The 0–0 Franck–Condon factor for ⁹Be²⁷Al⁻ → ⁹Be²⁷Al

In the photodetachment of ⁹Be²⁷Al⁻, each electronic state has a vibrational Hamiltonian H = −B d²/dρ² + V on ρ = r/rₑ > 0, where r is the bond length and z = 1 − 1/ρ. In cm⁻¹, for the reduced mass 6.7557 u, without rotation or electron spin:

⁹Be²⁷Al⁻ (³Σ⁻): rₑ = 2.321 Å, B = 0.4632, V = 110100z² − 109000z³ − 205000z⁴ − 96000z⁵ + 1400000z⁶, fitted to CCSD(T)/def2-TZVPPD energies from 1.96 to 3.01 Å.
⁹Be²⁷Al (²Π): rₑ = 2.45 Å, B = 0.4157, V = 82400z² − 140000z³ − 251000z⁴ − 22000z⁵ + 2100000z⁶, fitted to CCSD(T)/def2-TZVPP energies from 2.09 to 3.12 Å.

Outside those ranges each V is only made to keep a single well. These rounded numbers define the problem. Use energy bounds to enclose q, the squared overlap in r of the two exact ground states. All claims are about this model, not about experiment.

Bounds, including any figure marked "at least", are rounded outwards (lower ones down, upper ones up), with Eckart's ε − L and α rounded up, and β − L down. Percentages, ratios and ⟨V⟩ (as ε less the kinetic energy) come from the printed numbers, but ε − L for several functions does not.

If a trial state has energy ε, and L ≤ E₀ and ε < β ≤ E₁, then Eckart's inequality limits its angle α from the ground state: sin²α ≤ (ε − L)/(β − L), in radians. A better L is Temple's, ε − σ²/(β − ε), where σ² is the energy variance. Kratzer's potential D(z − η)² supplies a first L, and β, through its levels D(1 − η)²(1 − g/n²), with g = D/B and n = v + ½ + √(g + ¼).

For ⁹Be²⁷Al⁻, V ≥ 63000z² (g = 136010) gives L = 170.5, and V ≥ 63000z² gives β = 509.4. The state ρ^484.75 exp(−483ρ) has kinetic energy 0.4632·483²/968.5 = 111.574 and ⟨V⟩ ≈ 112.907, so ε ≤ 224.481. Then sin²α ≤ 54.0/338.9, and α ≤ 0.411. Its energy variance is 78.70, so Temple's bound is L = 224.204, which gives sin²α ≤ 0.277/285.1 and α ≤ 0.0312. On a grid, uncertified, α = 0.0068.

For ⁹Be²⁷Al, V ≥ 33160(z − 0.0011)² − 0.07 (g = 79769) gives L = 116.8, and V ≥ 33600(z − 0.004)² − 1 gives β = 348. The state ρ^439.3 exp(−437ρ) has kinetic energy 0.4157·437²/877.6 = 90.46 and ⟨V⟩ ≈ 92.45, so ε ≤ 182.91. Then sin²α ≤ 66.2/231.2, and α ≤ 0.565. Its energy variance is 172.9, so Temple's bound is L = 181.85, which gives sin²α ≤ 1.06/166.1 and α ≤ 0.0800. On a grid, uncertified, α = 0.013.

In r the trial states decay as exp(−208.09996r) and exp(−178.36735r), and peak at 2.3294 and 2.4629 Å. With I(n, k) = Γ(n)/kⁿ their overlap is

I(925.05, 386.46731)/√(I(970.5, 416.19992)·I(879.6, 356.7347)) ≈ 0.6978 ≈ cos 0.7984.

Angles between states obey the triangle inequality, so with Temple's bounds the exact states are 0.7984 ± 0.1112 apart, and 0.37 ≤ q ≤ 0.60. The table's later rows mix in neighbouring powers of ρ, equally on both sides, and θ is the angle between the two trial states.

functions | L from | ε − L of ⁹Be²⁷Al⁻ | α of ⁹Be²⁷Al⁻ | ε − L of ⁹Be²⁷Al | α of ⁹Be²⁷Al | θ | q | width/0.48822 | time
1 | Kratzer | 54.0 | 0.411 | 66.2 | 0.565 | 0.7984 | [0.0, 1.0] | 205% | –
1 | Temple | 0.277 | 0.0312 | 1.06 | 0.0800 | 0.7984 | [0.37, 0.60] | 47% | 7 ms
3 | Temple | 0.275 | 0.0311 | 1.05 | 0.0796 | 0.7984 | [0.37, 0.60] | 47% | 8 ms
5 | Temple | 0.000206 | 0.000851 | 0.00303 | 0.00429 | 0.797521 | [0.482, 0.494] | 2.5% | 10 ms
7 | Temple | 3.04×10⁻⁵ | 0.000327 | 0.000591 | 0.00190 | 0.797508 | [0.4856, 0.4902] | 0.94% | 20 ms
9 | Temple | 1.88×10⁻⁷ | 2.57×10⁻⁵ | 1.43×10⁻⁵ | 0.000295 | 0.7975074 | [0.48757, 0.48822] | 0.13% | 30 ms

Three functions gain almost nothing over one. From 1 to 9 functions the sum of Temple's two gaps shrinks 92000-fold, but that of the angles, which go as their square roots, only 350-fold. In the last row ⁹Be²⁷Al contributes 92% of the total. Harmonic states exp(−a(r − rₑ)²/2), with a₁ = 90.5022 and a₂ = 74.1722 Å⁻² and centres 0.129 Å apart, would give q = [2√(a₁a₂)/(a₁ + a₂)]·exp(−0.129²a₁a₂/(a₁ + a₂)) ≈ 0.5050, too high by at least 0.016. In the Franck–Condon approximation, at least 51.1% of the transitions leave ⁹Be²⁷Al vibrationally excited. The nine functions put the zero-point energies in [224.42099, 224.42100] and [182.73855, 182.73858], so it changes by an amount in [−41.68245, −41.68241] cm⁻¹.

Gaps and ratios use the printed bounds unless stated. Intermediate decimals and uncertified values are each rounded from full precision.